Extended Bose–Hubbard model on the triangular lattice at filling 1/3

Each site of the infinite triangular lattice holds any number of bosons, n = b†b. A site has 6 neighbours.
H = −Σ_⟨ij⟩ K_ij + (2/3) Σ_⟨ij⟩ n_i n_j + Σ u_i, with K_ij = b_i†b_j + h.c. and u = 8n(n − 1).
Bound e, the lowest energy per site at mean density ⟨n⟩ = 1/3.

Bounds and percentage ranges are rounded outwards (lower ends down, upper ends up). Gaps and other percentages come from the printed numbers.

Anderson's bound writes H as a sum of overlapping cluster Hamiltonians h, each at least its lowest level. A chemical potential handles the density: replacing u by v = u + 6n shifts e by 2. Each h conserves N = Σ n, so small N can be diagonalized (levels at or near the minimum are rounded down, to certified floors). For the tail of large N, h is bounded by a sum of one-site floors, since ±K_ij ≤ n_i + n_j, and n_i n_j ≥ 0.
A bond has h = −K₁₂ + (2/3)n₁n₂ + (1/6)(v₁ + v₂). On |1, 1⟩, |2, 0⟩ (symmetrized) it is [8/3, −2; −2, 14/3]. For N = 0…2 the lowest levels are 0, −0.0001, 1.431. For whole n the floor is (4/3)n² − (4/3)n ≥ 0 on each end, so h ≥ 0 for all N. So e ≥ −2 + 3 × (−0.0001) ≥ −2.001.

For the star of bonds around a site, let h be 0.54u + 1.48n at the centre, plus the mean of 0.46u + 1.05n − 3K + 2n n_centre over its 6 neighbours. For N = 0…5 the lowest levels are 0, −0.56, −0.7476, −0.7473, −0.602, −0.318, and none is below 0.124 from there to N = 10. For whole n the floor is 4.32n² − 5.84n ≥ n − 2.52 on the centre and (46/75)n² − (563/600)n ≥ n − 427/300 on each of 6 tips, so h ≥ N − 11.06, which is at least −0.06 from N = 11 on. The stars add up to H with u replaced by u + 2.53n, so e ≥ −253/300 − 0.7476 ≥ −1.591.

Trial states bound e from above. The best Gutzwiller product of one-site states that was found has probabilities P(0), P(1), … ≈ 0.678, 0.311, 0.011, <0.001, … with |⟨b⟩| = 0.54. From its unrounded amplitudes, on-site energy 0.1794, neighbours' interaction 0.2222 and hopping −1.7724 give e ≤ −1.370. Products of clusters of 2 sites, holding 1/6 of the bonds, give −1.380. Those of 3 sites, holding 1/3 of the bonds, give −1.392. Those of 4 sites, holding 5/12 of the bonds, give −1.399.

In the table, a cluster's bonds first have equal weights within a class, each with its share of its ends. Then each u, n, K_ij and n_i n_j gets its own weight. The chemical potential is optimized for every entry. Sectors up to the listed N are certified one by one, on symmetric states, which hold the lowest level by Perron–Frobenius. A double star is a bond and every bond that touches it. A star's rim is the bonds among its tips. 'With all neighbours' adds every adjacent site, and all bonds among them. An asterisk means that the tail's floor is reached, so a higher N could do better. Gaps from the reweighted bounds to −1.399 are relative to T = 1.77, the size of the hopping energy in the cluster product.
clusters | sites | N ≤ | states in the largest sector | e ≥ (equal) | e ≥ (reweighted) | gap | seconds
bonds | 2 | 24 | 13 | −2.001 | −2.001 | 34% | 0.06
triangles | 3 | 4 | 4 | −2.001 | −2.001 | 34% | 0.02
two triangles on one bond | 4 | 5 | 20 | −1.733 | −1.729 | 19% | 0.1
stars | 7 | 10 | 125 | −1.604 | −1.591 | 11% | 0.3
stars with their rims | 7 | 10 | 772 | −1.612 | −1.590 | 11% | 0.7
double stars | 10 | 16 | 50982 | −1.564 | −1.547 | 8.4% | 32
bonds with all neighbours | 10 | 13 | 125972 | −1.573 | −1.547* | 8.4% | 63

Once averaged over the lattice's symmetries, a state has the same ⟨n⟩, ⟨u⟩ and ⟨K⟩ throughout each class, and reweighting exploits that. The optimum of the equally weighted double stars has these uncertified averages:
part | averages | its best share of the class's u or K
α: 2 sites of degree 6 | ⟨n⟩ = 0.37, ⟨u⟩ = 0.146 | 0.67
β: 6 sites of degree 1 | ⟨n⟩ = 0.28, ⟨u⟩ = 0.078 | 0.25
γ: 2 sites of degree 2 | ⟨n⟩ = 0.32, ⟨u⟩ = 0.119 | 0.08
1 bond α–α | ⟨K⟩ = 0.62 | 0.29
6 bonds α–β | ⟨K⟩ = 0.60 | 0.55
4 bonds α–γ | ⟨K⟩ = 0.63 | 0.16
After reweighting, ⟨u⟩ = 0.129 on sites and ⟨K⟩ = 0.61 on bonds. Leaving the weights of n, of u or of the bonds unoptimized gives −1.553, −1.552 or −1.558. With all weights free, also making equivalent sites agree on every P(n) up to n = 4 adds nothing visible. At the reweighted optimum (−1.547) the 10-site cluster has N = 3 and 4 with weights 0.67 and 0.33, and P(n) ≈ 0.675, 0.317, 0.008, <0.001, … on a site of degree 6, against 0.677, 0.313, 0.010, <0.001, … in the cluster product. Thus −1.547 ≤ e ≤ −1.399, and the Gutzwiller bound is too high by 1.6% to 10% of T.

With the hopping scaled by s, using reweighted stars with their rims:
s | e ≥ | Gutzwiller e ≤ | its largest |⟨b⟩|
1/4 | −0.257 | −0.131 | 0.50
1/2 | −0.683 | −0.519 | 0.52
3/4 | −1.130 | −0.935 | 0.53
5/4 | −2.059 | −1.820 | 0.55
3/2 | −2.534 | −2.279 | 0.56
2 | −3.497 | −3.218 | 0.56
As e is concave in s, the true hopping energy at s = 1 is at least (−3.497 + 1.399)/1 = −2.098 and at most (−1.399 + 0.257)/0.75 < −1.522.